A stack of six layers of electrons and holes

Fermions with the Coulomb interaction fill parallel planes, each with density 1/(πr_s²) and a neutralizing background in that plane, with no tunnelling. In Hartree units, we bound the ground-state energy per particle, ε, for d = 5, 10 and 20.

Layer | Height z | Charge | r_s | Flavours | Principal masses
1 | 0 | −1 | 15 | 2 | 1, 9
2 | d | −1 | 6 | 1 | 1
3 | 3d | 1 | 8 | 2 | 2
4 | 4d | 1 | 10 | 2 | 1, 5
5 | 5d | 1 | 10 | 2 | 1
6 | 6d | 1 | 8 | 6 | 0.5, 2

Bounds on ε are rounded outwards (lower ones down, upper ones up). Gaps and the trial's gain come from the printed numbers.

A layer with ν flavours has kinetic energy at least t = 1/(ν m r_s²), and its Fermi sea has the exchange energy −8/(3π√ν r_s), with m the masses' geometric mean and exchange reduced by the ellipse. From above, each layer is independently a sea, a polarized sea or a crystal (a polarized determinant of Gaussians on a triangular lattice). Let x be its share of the particles.

Layer | Share x | t | Exchange | Best state | Kinetic | Potential
1 | 64/1202 | 0.000741 | −0.0372 | crystal | 0.00584 | −0.0675
2 | 400/1202 | 0.02778 | −0.141 | crystal | 0.0352 | −0.1530
3 | 225/1202 | 0.00391 | −0.0750 | crystal | 0.0156 | −0.1243
4 | 144/1202 | 0.00224 | −0.0577 | crystal | 0.0120 | −0.0994
5 | 144/1202 | 0.00500 | −0.0600 | crystal | 0.0173 | −0.0974
6 | 225/1202 | 0.00260 | −0.0421 | crystal | 0.0248 | −0.1148
So Σxt = 0.01137 and ε ≤ −0.099.

From below (Onsager, Lieb–Narnhofer), smear each charge of layer i, and its background, over a ball of radius Rᵢ, and let zᵢⱼ be the layers' distances. By Newton's theorem that can only lower repulsion, and leaves attraction alone if Rᵢ + Rⱼ ≤ zᵢⱼ. The smeared energy is positive, once the self-energies 3x/(5R) are added. A sheet's potential is −2πn|z|, so unsmearing the backgrounds costs xᵢ⟨|zᵢⱼ + h − h′| − zᵢⱼ⟩/r_s,j² for each ordered pair of layers, h and h′ being heights in their balls. Within a layer that's 18xR/(35r_s²). For hollow shells 3/5 and 18/35 become 1/2 and 2/3.

d = 5 | 1 | 2 | 3 | 4 | 5 | 6
R | 7.7 | 5.1 | 4.9 | 7 | 7 | 7.3
R/r_s | 0.51 | 0.85 | 0.61 | 0.70 | 0.70 | 0.91
self-energy | 0.00415 | 0.03915 | 0.02292 | 0.01027 | 0.01027 | 0.01539
own background | 0.00094 | 0.02425 | 0.00737 | 0.00431 | 0.00431 | 0.01098
Opposite charges about touch for 2–3 (5.1 + 4.9 ≤ 10). The overlap 5–6 (7 + 7.3 > 5) costs 0.00227, 4–5 (7 + 7 > 5) costs 0.00135, 1–2 (7.7 + 5.1 > 5) costs 0.00127, 3–4 (4.9 + 7 > 5) costs 0.00118 and 4–6 (7 + 7.3 > 10) costs 0.00006. The remaining overlap 3–5 costs less than 0.00001. So ε ≥ 0.01137 − 0.10215 − 0.05216 − 0.00614, which certifies −0.150.

d = 10 | 1 | 2 | 3 | 4 | 5 | 6
R | 10.8 | 6.4 | 8.2 | 9 | 8.9 | 8.2
R/r_s | 0.72 | 1.1 | 1.0 | 0.90 | 0.89 | 1.0
self-energy | 0.00296 | 0.03120 | 0.01370 | 0.00799 | 0.00808 | 0.01370
own background | 0.00131 | 0.03043 | 0.01233 | 0.00555 | 0.00548 | 0.01233
The overlap 3–4 (8.2 + 9 > 10) costs 0.00037, 5–6 (8.9 + 8.2 > 10) costs 0.00035, 1–2 (10.8 + 6.4 > 10) costs 0.00032 and 4–5 (9 + 8.9 > 10) costs 0.00031. So ε ≥ 0.01137 − 0.07763 − 0.06743 − 0.00135, which certifies −0.136.

d = 20 | 1 | 2 | 3 | 4 | 5 | 6
R | 16.1 | 6.5 | 8.6 | 10.8 | 10.8 | 8.6
R/r_s | 1.1 | 1.1 | 1.1 | 1.1 | 1.1 | 1.1
self-energy | 0.00198 | 0.03072 | 0.01306 | 0.00666 | 0.00666 | 0.01306
own background | 0.00196 | 0.03090 | 0.01294 | 0.00665 | 0.00665 | 0.01294
The overlaps 1–2 and 4–5 together cost less than 0.00001. So ε ≥ 0.01137 − 0.07214 − 0.07204 − 0.00001, which certifies −0.133.

ε ≥ | d = 5 | d = 10 | d = 20
equal shells | −0.154 (R = 5) | −0.143 (R = 6.3) | −0.143 (R = 6.5)
unequal shells | −0.152 | −0.141 | −0.139
unequal balls | −0.150 | −0.136 | −0.133
best gap/0.110, the trial's gain over Σxt | 46% | 34% | 31%